Raising a lower bound a few operators at a time: 6 electrons in 6 orbitals of the triplet CC=N[SiH] with its C2–N–Si–H9 dihedral at 180°

The triplet C₂H₅NSi (SMILES CC=N[SiH], with its heavy atoms numbered from the left), with its C2–N–Si–H9 dihedral at 180°. Bond lengths in Å: N–Si 1.65; Si–H9 1.46. We keep 6 electrons in 6 localized ROHF/cc-pVDZ orbitals of the triplet, and freeze the other 32. Filled in the mean field: 1 = σ(N–Si), 2 = σ(Si–H9). Half filled: 3 = sp(Si), 4 = p(Si). Empty: 5 = σ*(N–Si), 6 = σ*(Si–H9).

Let a_p and b_p remove an up and a down electron from orbital p, and E_pq = a_p†a_q + b_p†b_q. Then H = Σ h_pq E_pq + ½ Σ (pq|rs) (E_pq E_rs − δ_qr E_ps) is defined by these rounded integrals, with h_pq = h_qp and (pq|rs) = (qp|rs) = (rs|pq). Any others are set to zero. That can drop small repulsion integrals, apart from their mean field, which we add to h. With that and the rounding, this H is only a model of the active space. Energies are in millihartree.
h11 = −2628, h22 = −2271, h33 = −1856, h44 = −1727, h55 = −1666, h66 = −1601, h12 = −76, h13 = 16, h15 = −11, h16 = −34, h23 = −19, h25 = 82, h26 = −87, h35 = 48, h36 = −40, h56 = 44
(11|11) = 699, (11|22) = 269, (11|33) = 321, (11|44) = 309, (11|55) = 491, (11|66) = 312, (22|22) = 564, (22|33) = 316, (22|44) = 306, (22|55) = 312, (22|66) = 477, (33|33) = 401, (33|44) = 320, (33|55) = 330, (33|66) = 325, (44|44) = 329, (44|55) = 310, (44|66) = 305, (55|55) = 420, (55|66) = 325, (66|66) = 451
(13|13) = 31, (14|14) = 14, (15|15) = 96, (16|16) = 12, (23|23) = 41, (24|24) = 29, (25|25) = 23, (26|26) = 97, (34|34) = 43, (35|35) = 35, (36|36) = 43, (45|45) = 20, (46|46) = 19, (56|56) = 24
(11|13) = −80, (11|15) = 100, (11|16) = −14, (11|23) = 12, (11|25) = −41, (11|26) = 37, (11|35) = −74, (11|36) = −31, (11|56) = −21, (22|12) = −12, (22|13) = 15, (22|15) = −24, (22|16) = 31, (22|23) = −62, (22|26) = −47, (22|35) = 26, (22|36) = 75, (22|56) = −17, (33|13) = 22, (33|15) = −15, (33|23) = 36, (33|26) = 20, (33|35) = 14, (33|36) = −17, (33|56) = 17, (44|13) = 12, (44|15) = −24, (44|23) = 21, (44|26) = 38, (55|13) = −31, (55|15) = 44, (55|23) = 15, (55|25) = −18, (55|26) = 39, (55|35) = −27, (55|56) = −13, (66|13) = 12, (66|15) = −21, (66|16) = 21, (66|23) = −42, (66|26) = −45, (66|36) = 49, (66|56) = −14
(12|26) = 15, (13|15) = −43, (13|35) = 15, (14|34) = 16, (14|45) = −14, (15|35) = −20, (16|23) = −12, (16|36) = 15, (23|26) = 43, (23|36) = −23, (23|56) = 14, (24|34) = 24, (24|46) = 19, (25|35) = 15, (25|56) = 16, (26|36) = −31, (35|36) = 15

E₀ is the lowest energy of this finite-basis H for N↑ = 4 up and N↓ = 2 down electrons. Write u_p = a_p†a_p and d_p = b_p†b_p for the occupations. ⟨H⟩ is linear in the moments, the expectation values of normal-ordered products, which make up the reduced density matrices (RDMs). As H is real, we can take the state to be real, so that a product and its adjoint have the same moment. Minimizing ⟨H⟩ over all values of the moments that meet a chosen set of necessary conditions is a semidefinite program, and gives a lower bound (the variational 2-RDM method, or bootstrap).

The N-representability conditions that we impose are:
- Sum rules: ⟨(N↑ − 4)X⟩ = ⟨(N↓ − 2)X⟩ = 0, where X is 1, a_p†a_q or b_p†b_q.
- Box bounds: a product of occupations has a moment between 0 and 1, and any other moment is within ±0.5.
- ⟨A†A⟩ ≥ 0 for each single operator A that is a product of one or two creators or annihilators.
- The square O†O has ⟨O†O⟩ ≥ 0 for every real combination O of the operators in a chosen basis, so that their moment matrix ⟨A†B⟩ is positive semidefinite. It has a block for each way of changing N↑ and N↓: a†a (with b†b and 1), a†b, b†a, aa, ba, bb, a†a†, a†b†, b†b†, a, b, a† and b†. Complete blocks give the P (pair), Q (hole pair) and G (particle–hole) conditions.

This H is small enough to diagonalize, so we do that first. To make a trial state, we take the main kets of the exact lowest state, and optimize and round their amplitudes. This trial state, which we don't normalize, gives an upper bound. In its kets, pq creates the singlet pair a_p†b_q† + a_q†b_p†, pp creates a_p†b_p†, and a lone p creates a_p†.
ψ = 200|11 22 3 4⟩ − 15|11 66 3 4⟩ − 11|22 55 3 4⟩ − 9|11 33 4 6⟩ + 6|11 34 2 6⟩ − 6|11 66 2 4⟩ + 6|22 33 4 5⟩ + 3|11 55 2 4⟩ − 3|22 34 1 5⟩ − 3|22 55 1 4⟩ − 2|11 22 4 5⟩ + 2|11 22 4 6⟩ − 2|11 55 3 4⟩ − 2|16 33 2 4⟩ + 2|22 66 1 4⟩ − |12 55 3 4⟩ − |12 66 3 4⟩ − |15 22 3 4⟩ − |22 66 3 4⟩ + |55 66 3 4⟩
Its energy is U ≈ −8395.842, and its correlation energy, counted from its first ket, is 20. The orbitals hold 1.99, 1.98, 1.00, 1.00, 0.01 and 0.02 electrons. By the gap we mean U minus the lower bound, and by a gain or loss a rise or fall of the lower bound. We also solve with complete blocks beforehand, and use that bound and E₀ to judge our progress and decide when to stop.

We start with the operators that come nearest to annihilating ψ, those whose ⟨A†A⟩ in ψ is under 0.2 times its average over all states with this number and spin:
Block a†a: all but the constant, u1, u2, u3, u4, a5†a1, a5†a2, a5†a3, a5†a4, a6†a1, a6†a2, a6†a3, a6†a4, d1, d2, b3†b1, b3†b2, b4†b1, b4†b2, b5†b1, b5†b2, b6†b1 and b6†b2
Block a†b: all but a5†b1, a5†b2, a6†b1 and a6†b2
Block b†a: all but b3†a1, b3†a2, b3†a3, b3†a4, b4†a1, b4†a2, b4†a3, b4†a4, b5†a1, b5†a2, b5†a3, b5†a4, b6†a1, b6†a2, b6†a3 and b6†a4
Block aa: all but a2a1, a3a1, a4a1, a3a2, a4a2 and a4a3
Block ba: all but b1a1, b2a1, b1a2, b2a2, b1a3, b2a3, b1a4 and b2a4
Block bb: all but b2b1
Block a†a†: all but a5†a6†
Block a†b†: all but a5†b3†, a5†b4†, a5†b5†, a5†b6†, a6†b3†, a6†b4†, a6†b5† and a6†b6†
Block b†b†: all but b3†b4†, b3†b5†, b3†b6†, b4†b5†, b4†b6† and b5†b6†
Block a: a5, a6
Block b: all but b1 and b2
Block a†: all but a5† and a6†
Block b†: b1†, b2†
The bound is then −8885.

At each step we look for single operators or small groups that would rule out the current minimizer, and shortlist them, mainly by cheap estimates that use ψ. We try each candidate by solving again, and keep the one that raises the bound most per operator. Those that we show or work through are picked afterwards: the winner, and a sample that favours large gains and violations. Choices are made before rounding, and ties or very near ties are broken arbitrarily. Gains, losses and computed bounds follow from the rounded gaps, so a very small gain or loss shows as zero. Moments, matrix entries, weights and other diagnostics are each rounded from unrounded values, so they can disagree in the last digits, or show as zero when small. Numbers are computed in floating point unless they are called proved. Proved bounds are rounded outwards, and the windows between them come from the printed numbers, as do percentages. By the minimizer we mean the optimal moments, taken near their analytic centre if they aren't unique.

The dual solution is a certificate: it writes ⟨H⟩ as the bound plus nonnegative terms, such as weighted squares. A term's slack is its value in ψ, so the slacks add up to the gap and show where the bound, or ψ, falls short. In a tight certificate, an operator's square can therefore have a large weight only if the operator nearly annihilates ψ. A certificate's split into squares isn't unique, so squares that we quote in different places can come from different splits.

Step 1. The gap is 489. We try 29 candidates, and show 10.
(a) The minimizer has ⟨d2a1†a6⟩ = 0.5 (0.00 in ψ; coefficient 62 in ⟨H⟩, counting every term with this moment), ⟨a1†b2†b3a6⟩ = 0.5 (0.01 in ψ; coefficient −24 in ⟨H⟩), ⟨d2⟩ = 1, ⟨d3⟩ = 0, ⟨u1d2⟩ = 1, ⟨u1d3⟩ = 0, ⟨u6d2⟩ = 0, ⟨b2†b3⟩ = 0 and ⟨u1b2†b3⟩ = 0. For O = a1†b2 + a1†b3 + 0.7 a6†b2,
⟨O†O⟩ = [⟨d2⟩ − ⟨u1d2⟩] + [⟨d3⟩ − ⟨u1d3⟩] + 0.49[⟨d2⟩ − ⟨u6d2⟩] + 2[⟨b2†b3⟩ − ⟨u1b2†b3⟩] − 1.4⟨d2a1†a6⟩ − 1.4⟨a1†b2†b3a6⟩ = 0.00 + 0.00 + 0.49 + 0.00 − 0.70 − 0.70 = −0.91, against 0.48 in ψ.
Adding a6†b2 would constrain ⟨a2†b2†b6a6⟩, ⟨a2†b2†b3a6⟩, ⟨a3†b2†b6a6⟩, ⟨a3†b2†b3a6⟩ and 3 more, whose box-bound terms have slack 83 + 39 + 29 + 22 + 31 = 204. It gains 221.
(b) The minimizer has ⟨u1b1†b5⟩ = −0.5 (0.00 in ψ; coefficient 200 in ⟨H⟩), ⟨u1d1⟩ = 1 and ⟨u1d5⟩ = 0. For O = b5a1 + 0.4 b1a1,
⟨O†O⟩ = ⟨u1d5⟩ + 0.16⟨u1d1⟩ + 0.8⟨u1b1†b5⟩ = 0.00 + 0.16 − 0.40 = −0.24, against 0.16 in ψ.
Adding b1a1 would constrain ⟨a1†b1†b5a5⟩, ⟨a1†b1†b3a5⟩ and ⟨a1†b1†b6a6⟩, whose box-bound terms have slack 86 + 40 + 12 = 138. It gains 144.
(c) The minimizer has ⟨d1a1†a5⟩ = −0.5 (0.00 in ψ; coefficient 200 in ⟨H⟩), ⟨a1†b1†b3a5⟩ = 0.5 (0.03 in ψ; coefficient −86 in ⟨H⟩), ⟨d1⟩ = 1, ⟨u5d1⟩ = 0, ⟨b1†b3⟩ = 0 and ⟨u1b1†b3⟩ = 0. For O = a1†b1 − a1†b3 − 0.7 a5†b1,
⟨O†O⟩ = [⟨d1⟩ − ⟨u1d1⟩] + [⟨d3⟩ − ⟨u1d3⟩] + 0.49[⟨d1⟩ − ⟨u5d1⟩] − 2[⟨b1†b3⟩ − ⟨u1b1†b3⟩] + 1.4⟨d1a1†a5⟩ − 1.4⟨a1†b1†b3a5⟩ = 0.00 + 0.00 + 0.49 + 0.00 − 0.70 − 0.70 = −0.91, against 0.44 in ψ.
Adding a5†b1 would constrain ⟨a1†b1†b5a5⟩, ⟨a1†b1†b3a5⟩, ⟨a3†b1†b5a5⟩, ⟨a3†b1†b3a5⟩ and 2 more, whose box-bound terms have slack 86 + 40 + 19 + 15 + 15 = 175. It gains 186.
Gains from other candidates: a5†a1 → 130; a5†a3 → 59; d1 → 19; b3†b1 → 70; b3†b2 → 87; b6†a3 → 56; a6†b6† → 155.
We keep a6†b2, which moves an electron from σ(Si–H9) to σ*(Si–H9) and flips its spin. To see why a2†b6 and a6†b2 go together, note that a2†b6|11 66 3 4⟩ = −a6†b2|11 22 3 4⟩. These kets have amplitudes −15 and 200 in ψ, so they cancel in a2†b6 − 0.075 a6†b2. Its square averages to 0.000035 in ψ, against 0.0056 for a2†b6 alone. The new certificate has a6†b2 in the square of a2†b6 + 0.44 a2†b3 − 0.32 a3†b6 − 0.14 a6†b2 + …, with weight 684, and its cross terms with a6†b2 supply all of the coefficient 194 of ⟨a2†b2†b6a6⟩ in ⟨H⟩.

In tables, O combines the new operators, and perhaps some already in the basis, so that its square has a negative average at the minimizer.

Step 2. The gap is 267.9. We try 31 candidates, and show 7.
Slack in each block or other part of the certificate, leaving out any that rounds to zero: box bounds 258, a†a 2, a†b 3, b†a 1, ba 2, a†b† 2.
Terms with most slack, taking at most one from each block: 192(0.5 + ⟨a1†b1†b5a5⟩) has 86; 86(0.5 − ⟨a1†b1†b3a5⟩) has 40.
The off-diagonal moments that lower the minimizer's energy most, relative to ψ, are ⟨u1b1†b5⟩ = −0.5 (0.00 in ψ; coefficient 200 in ⟨H⟩), ⟨d1a1†a5⟩ = −0.5 (0.00 in ψ; coefficient 200 in ⟨H⟩), ⟨a1†b1†b5a5⟩ = −0.5 (−0.05 in ψ; coefficient 192 in ⟨H⟩) and ⟨d1a3†a5⟩ = 0.5 (0.01 in ψ; coefficient −148 in ⟨H⟩).
The minimizer has ⟨b1†b5⟩ = −0.5 (0.00 in ψ; coefficient −22 in ⟨H⟩), ⟨a1†b1†b5a5⟩ = −0.5 (−0.05 in ψ; coefficient 192 in ⟨H⟩), ⟨u5⟩ = 0.01, ⟨d1⟩ = 0.99, ⟨d5⟩ = 0.00, ⟨u1u5⟩ = 0.01, ⟨d1d5⟩ = 0 and ⟨d5a1†a5⟩ = 0.00. For O = a1†a5 + d5 + 0.7 b5†b1,
⟨O†O⟩ = [⟨u5⟩ − ⟨u1u5⟩] + ⟨d5⟩ + 0.49[⟨d1⟩ − ⟨d1d5⟩] + 2⟨d5a1†a5⟩ + 1.4⟨a1†b1†b5a5⟩ + 1.4⟨b1†b5⟩ = 0.00 + 0.00 + 0.49 + 0.00 − 0.70 − 0.70 = −0.91, against 0.41 in ψ.
Adding b5†b1 would constrain ⟨a1†b1†b5a5⟩, ⟨a3†b1†b5a5⟩ and ⟨b1†b5⟩, whose box-bound terms have slack 86 + 19 + 2 = 107. It gains 102.6.
Other candidates:
add | O | ⟨O†O⟩ | in ψ | gain
u2, b3†b1, b5†b1 | a1†a5 − a3†a5 + 0.7 u2 + 0.7 b5†b1 − 0.5 b3†b1 | −3.1 | 1.1 | 173.4
a5†a2 | a1†a2 − b2†b5 − 0.7 a5†a2 | −0.92 | 0.47 | 27.6
a5†a3 | b1†b5 − b2†b5 − 0.7 a5†a3 | −0.92 | 0.45 | 52.1
d2, b3†b1, b5†b1 | a1†a5 − a3†a5 + 0.7 d2 + 0.7 b5†b1 − 0.5 b3†b1 | −3.1 | 1.1 | 173.4
a5†b1 | a1†b3 − a1†b5 + a3†b5 + a5†b1 | −2.0 | 0.81 | 180.8
a5†b5† | a1†b1† + a2†b2† + a3†b2† + a5†b5† | −2.0 | 0.85 | 149.1
We keep a5†b1, which moves an electron from σ(N–Si) to σ*(N–Si) and flips its spin. The new certificate has a5†b1 in the square of a1†b5 − 0.45 a1†b3 − 0.21 a3†b5 − 0.14 a5†b1 + …, with weight 669, and its cross terms with a5†b1 supply all of the coefficient 192 of ⟨a1†b1†b5a5⟩ in ⟨H⟩.

Step 3. The gap is 87.1. We try 29 candidates, and show 9.
Slack by part: box bounds 75, a†a 1, a†b 6, b†a 1, ba 2, a†b† 2.
(a) The minimizer has ⟨a2†b2†b5a5⟩ = −0.5 (−0.01 in ψ; coefficient 46 in ⟨H⟩), ⟨u2d2⟩ = 0.97 and ⟨u5d5⟩ = 0.00. For O = b5a5 + 0.4 b2a2,
⟨O†O⟩ = ⟨u5d5⟩ + 0.16⟨u2d2⟩ + 0.8⟨a2†b2†b5a5⟩ = 0.00 + 0.16 − 0.40 = −0.24, against 0.15 in ψ.
Adding b2a2 would constrain ⟨a2†b2†b5a5⟩, whose box-bound term has slack 23. It gains 21.9.
(b) The minimizer has ⟨u2⟩ = 0.99, ⟨u5⟩ = 0.02, ⟨d2⟩ = 0.98 and ⟨d5⟩ = 0.01. For O = a2†b2† + 0.4 a5†b5†,
⟨O†O⟩ = [1 − ⟨u2⟩ − ⟨d2⟩ + ⟨u2d2⟩] + 0.16[1 − ⟨u5⟩ − ⟨d5⟩ + ⟨u5d5⟩] + 0.8⟨a2†b2†b5a5⟩ = 0.00 + 0.16 − 0.40 = −0.24, against 0.16 in ψ.
Adding a5†b5† would constrain ⟨a2†b2†b5a5⟩ and ⟨a3†b2†b5a5⟩, whose box-bound terms have slack 23 + 15 = 38. It gains 38.4.
(c) The minimizer has ⟨u2d5⟩ = 0.01 and ⟨u5d2⟩ = 0.01. For O = a2†b5 − 0.4 a5†b2,
⟨O†O⟩ = [⟨d5⟩ − ⟨u2d5⟩] + 0.16[⟨d2⟩ − ⟨u5d2⟩] + 0.8⟨a2†b2†b5a5⟩ = 0.00 + 0.16 − 0.40 = −0.24, against 0.15 in ψ.
Adding a5†b2 would constrain ⟨a2†b2†b5a5⟩ and ⟨a3†b2†b5a5⟩, whose box-bound terms have slack 23 + 15 = 38. It gains 35.7.
Gains from other candidates: b3†b1 → 10.7; b5†b2 → 33.4; b6†b1 → 36.2; b1a1 → 12.5; b2a2 and b2a3 → 36.0; a6†b6† → 27.3.
We keep a5†b5†, which puts a pair into σ*(N–Si). Note that a1†b1†|22 55 3 4⟩ = a5†b5†|11 22 3 4⟩. These kets have amplitudes −11 and 200 in ψ, so they cancel in a1†b1† + 0.055 a5†b5†. Its square averages to 0.00093 in ψ, against 0.0039 for a1†b1† alone. The new certificate has a5†b5† in the square of a1†b1† + 0.65 a2†b2† + 0.43 a3†b2† + 0.14 a5†b5† + …, with weight 260, and its cross terms with a5†b5† supply all of the coefficient 46 of ⟨a2†b2†b5a5⟩ in ⟨H⟩.

Step 4. The gap is 48.7. We try 27 candidates, and show 10.
(a) The minimizer has ⟨a1†b1†b6a6⟩ = −0.5 (0.00 in ψ; coefficient 24 in ⟨H⟩), ⟨u1d1⟩ = 0.98 and ⟨u6d6⟩ = 0.00. For O = b6a6 + 0.4 b1a1,
⟨O†O⟩ = ⟨u6d6⟩ + 0.16⟨u1d1⟩ + 0.8⟨a1†b1†b6a6⟩ = 0.00 + 0.16 − 0.40 = −0.24, against 0.16 in ψ.
Adding b1a1 would constrain ⟨a1†b1†b6a6⟩, whose box-bound term has slack 11.9. It gains 12.1.
(b) The minimizer has ⟨a3†b1†b6a6⟩ = −0.5 (−0.01 in ψ; coefficient 30 in ⟨H⟩), ⟨u3⟩ = 0.99, ⟨u6⟩ = 0.02, ⟨d1⟩ = 0.98, ⟨d6⟩ = 0.01 and ⟨u3d1⟩ = 0.98. For O = a3†b1† + 0.4 a6†b6†,
⟨O†O⟩ = [1 − ⟨u3⟩ − ⟨d1⟩ + ⟨u3d1⟩] + 0.16[1 − ⟨u6⟩ − ⟨d6⟩ + ⟨u6d6⟩] + 0.8⟨a3†b1†b6a6⟩ = 0.01 + 0.16 − 0.40 = −0.23, against 0.15 in ψ.
Adding a6†b6† would constrain ⟨a3†b1†b6a6⟩ and ⟨a1†b1†b6a6⟩, whose box-bound terms have slack 14.7 + 11.9 = 26.6. It gains 27.2.
(c) The minimizer has ⟨u1u6⟩ = 0.01, ⟨u3u6⟩ = 0.01, ⟨d1d6⟩ = 0.01 and ⟨u6a1†a3⟩ = 0.00. For O = a1†a6 + a3†a6 + 0.7 b6†b1,
⟨O†O⟩ = [⟨u6⟩ − ⟨u1u6⟩] + [⟨u6⟩ − ⟨u3u6⟩] + 0.49[⟨d1⟩ − ⟨d1d6⟩] − 2⟨u6a1†a3⟩ + 1.4⟨a1†b1†b6a6⟩ + 1.4⟨a3†b1†b6a6⟩ = 0.01 + 0.01 + 0.48 + 0.00 − 0.70 − 0.70 = −0.90, against 0.47 in ψ.
Adding b6†b1 would constrain ⟨a3†b1†b6a6⟩, ⟨a1†b1†b6a6⟩ and ⟨b1†b2†b6b3⟩, whose box-bound terms have slack 14.7 + 11.9 + 11.8 = 38.4. It gains 36.1.
Gains from other candidates: a6†a1 → 10.6; a6†a1, a6†a3 and b3†b2 → 36.3; b6†b2 → 11.2; a6†b1 → 25.4; b6†a1 → 10.4; b6†a3 → 12.6; b3†b6† → 10.5.
We keep b6†b1, which moves an electron from σ(N–Si) to σ*(Si–H9).

If a square averages to −v at the minimizer, forcing it up to zero should raise the bound by about kv²/2, where k is its stiffness. A new operator often gains more than that, since it allows other squares too. One extra solve gives the stiffness of every square: 1/k = gᵀ(∇²Φ)⁻¹g, where g is the gradient of that average with respect to the independent moments, and Φ = −μ Σ log det is the interior-point solver's barrier, summed over the blocks and scalar inequalities, at the central path's point with μ = gap/200. These estimates can be a poor guide, so we leave them out at steps where box bounds account for much of the gap, and out of a step's table, or its set of worked examples, if that has an estimate far above the gap.

Step 5. The gap is 12.59. We try 31 candidates, and show 7.
Slack by part: a†a 3.0, a†b 4.4, b†a 0.8, ba 1.0, bb 0.2, a†a† 0.2, a†b† 3.0.
Terms with most slack: the square of a1†b1† + 0.96 a2†b2† + 0.51 a3†b2† + 0.32 a3†b3† + … with weight 163 has 2.2; the square of a3†a6 − 0.82 b2†b3 + 0.8 a1†a6 − 0.39 a3†a2 + … with weight 108 has 1.9.
Off the diagonal, the energy is lowered most by ⟨a2†b2†b6a6⟩ = −0.100 (−0.074 in ψ; coefficient 194 in ⟨H⟩), ⟨a1†b1†b5a5⟩ = −0.077 (−0.055 in ψ; coefficient 192 in ⟨H⟩) and ⟨a1†b1†b3a5⟩ = 0.061 (0.030 in ψ; coefficient −86 in ⟨H⟩).
add | lowest eigenvector of the enlarged matrix | eigenvalue −v | eigenvector's square in ψ | k | kv²/2 | gain
a5†a1 | 0.6 b1†b5 − 0.5 b2†b5 − 0.4 b1†b3 + 0.1 a5†a1 + … | −0.0047 | 0.0046 | 470 | 0.01 | 0.35
a5†a3 | 0.8 b2†b5 + 0.5 b1†b3 − 0.2 u5 + 0.09 a5†a3 + … | −0.0072 | 0.0064 | 1600 | 0.04 | 0.48
d1, d2 | 0.4 d2 − 0.4 d1 − 0.3 a3†a2 − 0.3 u5 + … | −0.010 | 0.0011 | 14000 | 0.70 | 1.93
a5†b2 | 0.7 a3†b5 + 0.5 a2†b5 − 0.4 a1†b5 − 0.1 a5†b2 + … | −0.0095 | 0.0066 | 4900 | 0.22 | 1.30
b1a1 | 0.8 b5a5 + 0.4 b1a5 − 0.3 b3a5 + 0.1 b1a1 + … | −0.0078 | 0.0031 | 20000 | 0.61 | 1.16
b2b1 | 0.9 b6b3 − 0.2 b6b1 + 0.2 b5b1 + 0.04 b2b1 + … | −0.0016 | 0.0013 | 4100 | 0.01 | 0.08
a6†b6† | 0.8 a2†b2† + 0.5 a3†b1† + 0.3 a1†b1† + 0.1 a6†b6† + … | −0.014 | 0.0068 | 11000 | 1.1 | 2.49
We keep a6†b6†, which puts a pair into σ*(Si–H9). Note that a2†b2†|11 66 3 4⟩ = a6†b6†|11 22 3 4⟩. These kets have amplitudes −15 and 200 in ψ, so they cancel in a2†b2† + 0.075 a6†b6†. Its square averages to 0.0021 in ψ, against 0.0077 for a2†b2† alone.

Step 6. The gap is 10.10. We try 30 candidates, and show 6.
add | eigenvector | −v | in ψ | k | kv²/2 | gain
a5†b2 | 0.7 a3†b5 − 0.5 a1†b5 + 0.4 a2†b5 − 0.1 a5†b2 + … | −0.0093 | 0.0065 | 4900 | 0.21 | 1.17
b5†a2 | 0.7 b2†a5 − 0.5 b3†a5 − 0.4 b6†a5 − 0.03 b5†a2 + … | −0.00065 | 0.0027 | 7900 | <0.01 | 0.01
b2a2 | 0.7 b6a6 + 0.5 b5a5 + 0.4 b3a6 + 0.1 b2a2 + … | −0.0095 | 0.0030 | 1100 | 0.05 | 1.24
b2b1 | b6b3 − 0.2 b6b1 − 0.07 b6b5 + 0.07 b2b1 + … | −0.0042 | 0.0034 | 18000 | 0.16 | 0.36
a5†b3† | 0.7 a3†b1† − 0.6 a1†b1† + 0.2 a2†b1† + 0.09 a5†b3† + … | −0.0081 | 0.0040 | 6700 | 0.22 | 1.39
a6†b3† | 0.7 a2†b2† − 0.5 a3†b2† − 0.2 a1†b2† + 0.09 a6†b3† + … | −0.0082 | 0.0019 | 2700 | 0.09 | 1.71
We keep a6†b3†, which puts a pair into sp(Si) and σ*(Si–H9).

Step 7. The gap is 8.39. We try 30 candidates, and show 10.
Slack by part: a†a 2.2, a†b 2.5, b†a 0.1, ba 1.1, bb 0.2, a†a† 0.2, a†b† 2.1.
Off the diagonal, the energy is lowered most by ⟨d2a3†a6⟩ = −0.034 (−0.010 in ψ; coefficient 150 in ⟨H⟩), ⟨a1†b1†b5a5⟩ = −0.070 (−0.055 in ψ; coefficient 192 in ⟨H⟩) and ⟨d1a3†a5⟩ = 0.030 (0.010 in ψ; coefficient −148 in ⟨H⟩).
add | eigenvector | −v | in ψ | k | kv²/2 | gain
u1 | 0.5 b2†b3 − 0.4 a3†a6 + 0.4 a3†a5 − 0.04 u1 + … | −0.0010 | 0.0040 | 35000 | 0.02 | 0.07
b3†b1, b5†b2 | 0.7 a3†a5 + 0.4 b2†b6 − 0.4 a1†a5 + 0.4 a2†a5 + … | −0.013 | 0.012 | 5100 | 0.43 | 0.96
b3†b2 | 0.8 b1†b6 + 0.4 a3†a6 + 0.2 a1†a6 − 0.1 b3†b2 + … | −0.0077 | 0.0060 | 1400 | 0.04 | 0.69
a5†b2 | 0.7 a3†b5 − 0.5 a1†b5 + 0.3 a2†b5 − 0.1 a5†b2 + … | −0.0089 | 0.0066 | 2500 | 0.10 | 1.11
b3†a3 | 0.6 b3†a5 + 0.6 b1†a5 − 0.3 b3†a6 − 0.08 b3†a3 + … | −0.0024 | 0.0070 | 6800 | 0.02 | 0.05
b5†a3 | 0.7 b2†a5 − 0.4 b6†a5 − 0.4 b3†a5 − 0.06 b5†a3 + … | −0.0020 | 0.0040 | 9200 | 0.02 | 0.04
b1a1 | 0.8 b5a5 − 0.4 b3a5 + 0.3 b1a5 + 0.09 b1a1 + … | −0.0061 | 0.0018 | 26000 | 0.48 | 1.04
b1a1, b2a1, b2a3 | 0.9 b5a5 + 0.3 b2a6 − 0.2 b2a5 + 0.2 b1a5 + … | −0.013 | 0.0065 | 310 | 0.03 | 2.46
b2a3 | 0.7 b5a5 + 0.4 b2a6 − 0.3 b3a6 + 0.1 b2a3 + … | −0.0084 | 0.0069 | 1200 | 0.04 | 0.92
a5†b3† | 0.6 a1†b1† − 0.6 a3†b1† − 0.3 a3†b3† − 0.09 a5†b3† + … | −0.0082 | 0.0046 | 6500 | 0.22 | 1.48
We keep a5†b3†, which puts a pair into sp(Si) and σ*(N–Si).

Step 8. The gap is 6.91. We try 29 candidates, and show 7.
Terms with most slack: the square of a2†b2† + 0.93 a1†b1† + 0.62 a3†b2† − 0.19 a1†b5† + … with weight 212 has 1.1; the square of b2†b3 − 0.59 a3†a6 + 0.5 a3†a2 − 0.48 a1†a6 + … with weight 107 has 1.0.
(a) The minimizer has ⟨u6d6⟩ = 0.0036 (0.0066 in ψ), ⟨u6b2†b6⟩ = 0.0021 (−0.0003 in ψ; coefficient −90 in ⟨H⟩), ⟨a2†b2†b6a6⟩ = −0.082 (−0.074 in ψ; coefficient 194 in ⟨H⟩), ⟨u2d2⟩ = 0.98, ⟨u6d2⟩ = 0.002 and ⟨d2a2†a6⟩ = 0.013. For O = b6a6 − 0.5 b2a6 + 0.1 b2a2,
⟨O†O⟩ = ⟨u6d6⟩ + 0.25⟨u6d2⟩ + 0.01⟨u2d2⟩ − ⟨u6b2†b6⟩ + 0.2⟨a2†b2†b6a6⟩ − 0.1⟨d2a2†a6⟩ = 0.0036 + 0.0005 + 0.0098 − 0.0021 − 0.0164 − 0.0013 = −0.0059, against 0.0020 in ψ.
Adding b2a2 would give the enlarged matrix the lowest eigenvalue −0.0079, whose eigenvector's square has stiffness 1800, which suggests a gain of 0.06. It gains 1.17.
(b) The minimizer has ⟨b1†b2†b6b3⟩ = −0.062 (−0.01 in ψ; coefficient 24 in ⟨H⟩), ⟨d1d2⟩ = 0.98 and ⟨d3d6⟩ = 0.0006. For O = b6b3 + 0.06 b2b1,
⟨O†O⟩ = ⟨d3d6⟩ + 0.0036⟨d1d2⟩ + 0.12⟨b1†b2†b6b3⟩ = 0.0006 + 0.0035 − 0.0074 = −0.0033, against 0.0025 in ψ.
Adding b2b1 would give eigenvalue −0.0039 and stiffness 2500, so we expect 0.02. It gains 0.33.
Gains from other candidates: the constant → 0.08; d2 → 0.09; b3†b2 → 0.65; b1a1 → 1.02; b2a3 → 0.73.
We keep b2a2, which takes a pair from σ(Si–H9). Note that b6a6|11 66 3 4⟩ = b2a2|11 22 3 4⟩. These kets have amplitudes −15 and 200 in ψ, so they cancel in b6a6 + 0.075 b2a2. Its square averages to 0.0011 in ψ, against 0.0066 for b6a6 alone.

Step 9. The gap is 5.74. We try 30 candidates.
Slack by part: a†a 1.4, a†b 1.2, b†a 0.1, ba 1.1, bb 0.1, a†a† 0.2, a†b† 1.6.
Off the diagonal, the energy is lowered most by ⟨d2a3†a6⟩ = −0.032 (−0.010 in ψ; coefficient 150 in ⟨H⟩), ⟨u2b2†b3⟩ = 0.019 (0.000 in ψ; coefficient −124 in ⟨H⟩) and ⟨a1†b1†b5a5⟩ = −0.067 (−0.055 in ψ; coefficient 192 in ⟨H⟩).
As a check, we then solve for each operator not yet in block a†a, with these gains: the constant → 0.09; u1 → 0.09; u2 → 0.10; u3 → 0.10; u4 → 0.09; a5†a1 → 0.27; a5†a2 → 0.02; a5†a3 → 0.19; a5†a4 → 0.00; a6†a1 → 0.12; a6†a2 → 0.01; a6†a3 → 0.23; a6†a4 → 0.00; d1 → 0.09; d2 → 0.09; b3†b1 → 0.19; b3†b2 → 0.52; b4†b1 → 0.00; b4†b2 → 0.00; b5†b1 → 0.00; b5†b2 → 0.14; b6†b2 → 0.42.
And for each not yet in block b†a: b3†a1 → 0.00; b3†a2 → 0.00; b3†a3 → 0.01; b3†a4 → 0.00; b4†a1 → 0.00; b4†a2 → 0.00; b4†a3 → 0.00; b4†a4 → 0.00; b5†a1 → 0.01; b5†a2 → 0.00; b5†a3 → 0.00; b5†a4 → 0.00; b6†a1 → 0.00; b6†a2 → 0.00; b6†a3 → 0.01; b6†a4 → 0.00.
And for each not yet in block ba: b1a1 → 0.94; b2a1 → 0.09; b1a2 → 0.02; b1a3 → 0.32; b2a3 → 0.96; b1a4 → 0.00; b2a4 → 0.00.
The best of these is also the best of our candidates. We keep b2a3, which takes a pair from σ(Si–H9) and sp(Si).

Step 10. The gap is 4.78. We try 30 candidates, and show 9.
add | eigenvector | −v | in ψ | k | kv²/2 | gain
a5†a1, a5†a3, b6†b2 | 0.7 b1†b3 + 0.3 a2†a6 − 0.3 b1†b5 + 0.3 b2†b3 + … | −0.0095 | 0.0046 | 64 | <0.01 | 0.96
a5†a3 | 0.6 b2†b5 + 0.5 b1†b3 + 0.4 b2†b3 + 0.05 a5†a3 + … | −0.0017 | 0.0027 | 2300 | <0.01 | 0.11
b3†b2 | 0.8 b1†b6 + 0.4 a3†a6 + 0.3 a1†a6 − 0.1 b3†b2 + … | −0.0062 | 0.0058 | 2000 | 0.04 | 0.50
b6†b2 | 0.8 b1†b3 + 0.5 a2†a6 − 0.2 a3†a6 + 0.1 b6†b2 + … | −0.0061 | 0.0041 | 1500 | 0.03 | 0.45
b3†a1, b4†a4, b5†a1 | 0.8 b1†a5 − 0.3 b5†a5 + 0.3 b3†a5 − 0.2 b3†a6 + … | −0.0020 | 0.0014 | 630 | <0.01 | 0.07
b1a1 | 0.8 b5a5 + 0.3 b1a5 − 0.3 b3a5 + 0.08 b1a1 + … | −0.0054 | 0.0013 | 75000 | 1.1 | 1.12
b1a3 | 0.8 b6a6 − 0.4 b1a5 + 0.3 b3a5 + 0.05 b1a3 + … | −0.0023 | 0.0016 | 5800 | 0.02 | 0.32
b2b1 | b6b3 + 0.2 b5b1 − 0.1 b3b1 + 0.07 b2b1 + … | −0.0041 | 0.0038 | 2700 | 0.02 | 0.34
b3†b6† | b1†b2† + 0.09 b1†b6† − 0.09 b1†b5† + 0.07 b3†b6† + … | −0.0010 | 0.0037 | 17000 | 0.01 | 0.01
We keep b1a1, which takes a pair from σ(N–Si). Note that b5a5|22 55 3 4⟩ = b1a1|11 22 3 4⟩. These kets have amplitudes −11 and 200 in ψ, so they cancel in b5a5 + 0.055 b1a1. Its square averages to 0.00061 in ψ, against 0.0036 for b5a5 alone. The new certificate has b1a1 in the square of b5a5 + 0.19 b1a5 + 0.17 b6a6 + 0.07 b1a1 + …, with weight 412, and its cross terms with b1a1 supply 56 of the coefficient 192 of ⟨a1†b1†b5a5⟩ in ⟨H⟩.

Steps 11 to 20, showing only what we keep:
step | gap | add | O | ⟨O†O⟩ | in ψ | gain
11 | 3.66 | b1a3 | b6a6 − 0.7 b1a5 + 0.6 b3a5 + 0.1 b2a2 + 0.06 b1a3 | −0.0024 | 0.0032 | 0.59
12 | 3.07 | b3†b2 | b1†b6 + 0.4 a3†a6 − 0.1 b3†b2 | −0.0044 | 0.0064 | 0.59
13 | 2.482 | b6†b2 | b1†b3 + 0.6 a2†a6 + 0.1 b6†b2 | −0.0030 | 0.0039 | 0.335
14 | 2.147 | b2a1 | b3a6 + 0.9 b3a5 + 0.7 b5a5 − 0.06 b2a1 + 0.06 b2a2 | −0.0017 | 0.0027 | 0.114
15 | 2.033 | b3†b1, b5†b1 | a1†a5 − 0.3 b2†b6 + 0.2 d6 + 0.07 b5†b1 − 0.05 b3†b1 | −0.0016 | 0.0015 | 0.165
16 | 1.868 | a6†a2, a6†a3 | b2†b6 + 0.4 b2†b3 + 0.3 b1†b3 + 0.1 a6†a2 − 0.04 a6†a3 + 0.03 b3†b1 | −0.00081 | 0.00069 | 0.123
17 | 1.745 | a5†a1 | b1†b5 − 0.7 b1†b3 − 0.6 b2†b3 + 0.4 d4 + 0.3 b2†b6 + 0.09 a5†a1 | −0.00085 | 0.0013 | 0.049
18 | 1.696 | a6†b1 | a6†b6 + 0.3 a3†b1 − 0.2 a3†b5 + 0.2 a3†b6 − 0.02 a6†b1 | −0.00021 | 0.00037 | 0.049
19 | 1.647 | a5†a3 | b1†b3 − 0.5 b1†b5 − 0.2 d4 − 0.06 a5†a1 + 0.03 a5†a3 + 0.02 b6†b2 | −0.00041 | 0.00025 | 0.050
20 | 1.597 | u1, u2 | (no short one found with round coefficients and a sizeable violation) | – | – | 0.132

With 23 operators added, the bound is −8397.307 and the gap is 1.465. We stop here, because little is left to gain in this way.

To judge what completing one block would gain, we can add up kv²/2 over the negative eigenvectors that it would have at the last minimizer:
block | lowest eigenvalue | Σ kv²/2 | gain
a†a | −0.00088 | 0.070 | 0.236
a†b | −0.00065 | 0.018 | 0.043
b†a | −0.0014 | 0.010 | 0.050
aa | 0.0008 | 0 | 0.000
ba | −0.00018 | 0.008 | 0.027
bb | −0.00039 | 0.020 | 0.028
a†a† | −0.00045 | 0.020 | 0.046
a†b† | −0.00081 | 0.010 | 0.044
b†b† | 0.0003 | 0 | 0.000
Completing every block, which gives all of P, Q and G, would leave a gap of 1.076. Adding the T1 and T2 conditions as well, ⟨O†O + OO†⟩ ≥ 0 for every cubic O, would leave 0.329.

The sum-of-squares certificate for the conditions that we chose, rounded to rational numbers and verified in exact arithmetic, proves E₀ ≥ −8397.308. These are some of its main squares:
weight | operator | slack
564 | b5a5 − 0.15 b3a5 + 0.13 b1a5 − 0.08 b5a1 + … | 0.08
534 | a2†b2† − 0.15 a6†b2† + 0.12 a1†b1† + 0.12 a3†b1† + … | 0.05
514 | a1†b1† + 0.28 a1†b5† − 0.25 a3†b1† + 0.24 a5†b1† + … | 0.04
386 | b6a6 − 0.24 b2a6 − 0.16 b6a2 + 0.13 b3a6 + … | 0.07
187 | b2†b6 − 0.36 a3†a6 + 0.24 b2†b3 − 0.19 d4 + … | 0.05
56 | a2†a6 − 0.71 a3†a6 + 0.55 b1†b3 − 0.45 b1†b6 + … | 0.04
Since b5a5 takes an electron from the nearly empty σ*(N–Si), it nearly annihilates ψ, and its square averages to only 0.0036 there.

With the trial state, we have proved −8397.308 ≤ E₀ ≤ −8395.842, a window of 1.466, or 7.3% of ψ's correlation energy. Our earlier diagonalization gave E₀ ≈ −8396.170, so the lower bound is off by 1.138 and the upper by 0.328.